Bound states of a network with four attractive vertices and two leads

The wires are AB, AK, BD, GH, IJ, JL of length 1; BC, FI of length 2; CE, CF, EG, GL, JK of length 3. Half-infinite leads start at A and C. A continuous ψ has the energy ∫ψ′² + Σαψ(vertex)², with α = −1 at J; α = −1/2 at C, F and K; α = 0 at A, B and D; α = 1 at E and G; α = 2 at H; α = 3 at I and L. Count the levels λ = −κ² below the continuum, and bound them.

Bounds on λ and κ are rounded outwards (lower ones down, upper ones up), and for the supersolution κ coth κℓ is rounded down and κ/sinh κℓ up. Percentages and factors come from the printed bounds, and are rounded up.

For given vertex values, named after the vertices, the least energy is approached with ψ linear on the wires and nearly constant on the leads:

2A² + 5B²/2 + 2C²/3 + D² + 5E²/3 + F²/3 + 8G²/3 + 3H² + 9I²/2 + 4J²/3 + 5K²/6 + 13L²/3 − 2AB − 2AK − BC − 2BD − 2CE/3 − 2CF/3 − 2EG/3 − FI − 2GH − 2GL/3 − 2IJ − 2JK/3 − 2JL
= (D − B)² + 3(H − G/3)² + 2(A − B/2 − K/2)² + (B − C/2 − K/2)² + (5/3)(E − C/5 − G/5)² + (1/3)(F − C − 3I/2)² + (34/15)(G − C/34 − 5L/34)² + (15/4)(I − 2C/15 − 4J/15)² + (1/12)(K − 3C − 4J)² − (409/510)(C + 578J/409 + 5L/409)² + (546/409)(J − 605L/819)² + (8737/2457)L².

With one negative square, there is exactly one negative level.

Cutting every wire at its midpoint lowers all levels, and forcing ψ = 0 at a vertex's neighbours raises the lowest. Either way, each attractive vertex is left at the centre of a star, whose κ solves one equation.

vertex | cut star | pinned star
C | κ[1 + tanh(κ) + 2 tanh(3κ/2)] = 1/2, κ ≤ 0.254 | unbound: Σ1/ℓ = 7/6 ≥ 1/2
F | κ[tanh(κ) + tanh(3κ/2)] = 1/2, κ ≤ 0.475 | unbound: Σ1/ℓ = 5/6 ≥ 1/2
J | κ[2 tanh(κ/2) + tanh(3κ/2)] = 1, κ ≤ 0.693 | unbound: Σ1/ℓ = 7/3 ≥ 1
K | κ[tanh(κ/2) + tanh(3κ/2)] = 1/2, κ ≤ 0.538 | unbound: Σ1/ℓ = 4/3 ≥ 1/2

So λ₁ ≥ −0.481. No pinned star binds, though the network does.

For given vertex values, the least energy plus κ²∫ψ² is a quadratic form. Its matrix Q has the diagonal α + κ×(leads) + Σκ coth κℓ and the off-diagonals −κ/sinh κℓ. At κ = 0.2, (κ coth κℓ, κ/sinh κℓ) is (1.013, 0.994) for ℓ = 1; (0.526, 0.487) for ℓ = 2; (0.372, 0.315) for ℓ = 3. Rounded down and applied to (38, 34, 31, 34, 6, 36, 2, 1, 9, 23, 51, 6), Q gives

A: 2.226×38 − 0.994×(34 + 51) = 0.098
B: 2.552×34 − 0.994×(38 + 34) − 0.487×31 = 0.103
C: 0.970×31 − 0.487×34 − 0.315×(6 + 36) = 0.282
D: 1.013×34 − 0.994×34 = 0.646
E: 1.744×6 − 0.315×(31 + 2) = 0.069
F: 0.398×36 − 0.315×31 − 0.487×9 = 0.18
G: 2.757×2 − 0.315×(6 + 6) − 0.994×1 = 0.74
H: 3.013×1 − 0.994×2 = 1.025
I: 4.539×9 − 0.487×36 − 0.994×23 = 0.457
J: 1.398×23 − 0.994×(9 + 6) − 0.315×51 = 1.179
K: 0.885×51 − 0.994×38 − 0.315×23 = 0.118
L: 4.385×6 − 0.315×2 − 0.994×23 = 2.818

Such a positive vector with no negative row (a supersolution) makes Q positive semidefinite, so λ₁ ≥ −0.04. In general Q has one negative pivot for each level below −κ². Take the pivots from A to L.

At κ = 0.188 they are 2.21, 2.10, 0.834, 0.477, 1.60, 0.244, 2.68, 2.64, 3.55, 1.11, 0.035, 0.240, and at 0.187 the negative one is L's −0.10, so −0.03535 ≤ λ₁ ≤ −0.03496.

Against that upper bound, κ² of the deepest cut star overstates the binding energy by at most a factor of 14, and the supersolution, with κ set just above the numerical ground state's, overstates it by at most 15%.

With R the inverse of the zero-energy form's matrix, changing one α by −1/Rᵥᵥ makes that form singular, and a level passes through zero.

vertex | α | Rᵥᵥ | the count becomes
A | 0 | −0.02996 | 0 for α ≥ about 33.4
B | 0 | −0.3628 | 0 for α ≥ about 2.76
C | −1/2 | 0.5628 | 2 for α < about −2.28
D | 0 | 0.6372 | 2 for α < about −1.57
E | 1 | 0.6381 | 2 for α < about −0.567
F | −1/2 | 3.328 | 2 for α < about −0.800
G | 1 | 0.4452 | 2 for α < about −1.25
H | 2 | 0.3828 | 2 for α < about −0.612
I | 3 | 0.2500 | 2 for α < about −1.00
J | −1 | 0.9025 | 2 for α < about −2.11
K | −1/2 | 0.8334 | 2 for α < about −1.70
L | 3 | 0.2812 | 2 for α < about −0.556